Rabi-coupled bosons on the honeycomb lattice at filling 1

Each site of the infinite honeycomb lattice holds any number of bosons a and b, with n = n_a + n_b. A site has 3 neighbours.
H = −Σ_⟨ij⟩ K_ij + Σ u_i, with K_ij = a_i†a_j + b_i†b_j + h.c. and u = 10n_a(n_a − 1) + 10n_b(n_b − 1) + 40n_a n_b − (3/2)(a†b + b†a).
Bound e, the lowest energy per site at mean density ⟨n⟩ = 1.

Bounds and percentage ranges are rounded outwards (lower ends down, upper ends up). Gaps and other percentages come from the printed numbers.

Anderson's bound writes H as a sum of overlapping cluster Hamiltonians h, each at least its lowest level. A chemical potential handles the density: replacing u by v = u − 0.3n shifts e by −0.3. Each h conserves N = Σ n, so small N can be diagonalized (levels at or near the minimum are rounded down, to certified floors). For the tail of large N, h is bounded by a sum of one-site floors, since ±K_ij ≤ n_i + n_j, and minimizing over the composition, with a†b + b†a ≤ n, gives u ≥ 10n² − (23/2)n.
A bond has h = −K₁₂ + (1/3)(v₁ + v₂). On |b, b⟩, |a, b⟩, |a, a⟩, |b², 0⟩, |ab, 0⟩, |a², 0⟩ (symmetrized) it is [−0.2, −½√2, 0, −2, 0, 0; −½√2, −0.2, −½√2, 0, −2, 0; 0, −½√2, −0.2, 0, 0, −2; −2, 0, 0, 97/15, −½√2, 0; 0, −2, 0, −½√2, 197/15, −½√2; 0, 0, −2, 0, −½√2, 97/15]. For N = 0…2 the lowest levels are 0, −1.6, −1.6258. For whole n the floor is (10/3)n² − (74/15)n ≥ 5n − 6.6 on each end, so h ≥ 5N − 13.2, which is at least 1.8 from N = 3 on. So e ≥ 0.3 + 3/2 × (−1.6258) ≥ −2.139.

For the star of bonds around a site, let h be 0.83u − 7.87n at the centre, plus the mean of 0.17u − 1.5K over its 3 neighbours. For N = 0…7 the lowest levels are 0, −9.197, −9.47, −9.629, −9.6573, −8.688, −7.562, −6.263. For whole n the floor is 8.3n² − 18.915n ≥ 1.7n − 12.315 on the centre and (17/30)n² − (691/600)n ≥ 1.7n − 3.455 on each of 3 tips, so h ≥ 1.7N − 22.68, which is at least −9.08 from N = 8 on. The stars add up to H with u replaced by u − 7.87n, so e ≥ 7.87 − 9.6573 ≥ −1.788.

Trial states bound e from above. The best Gutzwiller product of one-site states that was found has n = 1. On-site energy −1.5 and hopping 0 give e ≤ −1.500. Products of clusters of 2 sites, holding 1/3 of the bonds, give −1.573. Those of 3 sites, holding 4/9 of the bonds, give −1.597. A pair gas starts from n = 1 everywhere, each site in its lowest state, with energy −1.5. Exciting a bond to the normalized first-order correction to its two sites costs Δ = 25.27, with matrix element τ = 1.927. Let ψ be the square root of a distribution that excites disjoint bonds with weight y² each, y = 0.074. As ψ ≥ 0 and no off-diagonal element of H is positive, other hops can be dropped, and a bond that is excited with probability w adds at most w(Δ − 2τ/y). The monomer–dimer recursion gives w ≥ 0.005330. With 3/2 bonds per site that adds at most −0.214, so e ≤ −1.714.

In the table, a cluster's bonds first have equal weights within a class, each with its share of its ends. Then each u, n and bond gets its own weight. The chemical potential is optimized for every entry. Sectors up to the listed N are certified one by one, on symmetric states, which hold the lowest level by Perron–Frobenius. A double star is a bond and every bond that touches it. An asterisk means that the tail's floor is reached, so a higher N could do better. Gaps from the reweighted bounds to −1.714 are relative to T = 0.416, the size of the retained hopping energy in the pair gas.
clusters | sites | N ≤ | states in the largest sector | e ≥ (equal) | e ≥ (reweighted) | gap | seconds
bonds | 2 | 18 | 670 | −2.139 | −2.139 | 102% | 0.3
pairs of adjacent bonds | 3 | 6 | 246 | −1.944 | −1.896 | 44% | 0.2
stars | 4 | 8 | 1324 | −1.844 | −1.788 | 18% | 0.7
double stars | 6 | 13 | 361760 | −1.817 | −1.755* | 9.9% | 620
hexagons | 6 | 11 | 59908 | −1.832 | −1.832 | 28% | 7

For the double stars, leaving the weights of n, of u or of the bonds unoptimized gives −1.781, −1.809 or −1.781. With all weights free, also making equivalent sites agree on every P(n) up to n = 4 gives −1.754. Thus −1.754 ≤ e ≤ −1.714, and the Gutzwiller bound is too high by 51% to 62% of T.

With the hopping scaled by s, using reweighted stars:
s | e ≥ | Gutzwiller e ≤
1/4 | −1.516 | −1.500
1/2 | −1.565 | −1.500
3/4 | −1.654 | −1.500
5/4 | −1.971 | −1.500
3/2 | −2.208 | −1.500
2 | −2.849 | −1.799
As e is concave in s, the true hopping energy at s = 1 is at least (−2.208 + 1.714)/0.5 = −0.988 and at most (−1.714 + 1.565)/0.5 = −0.298.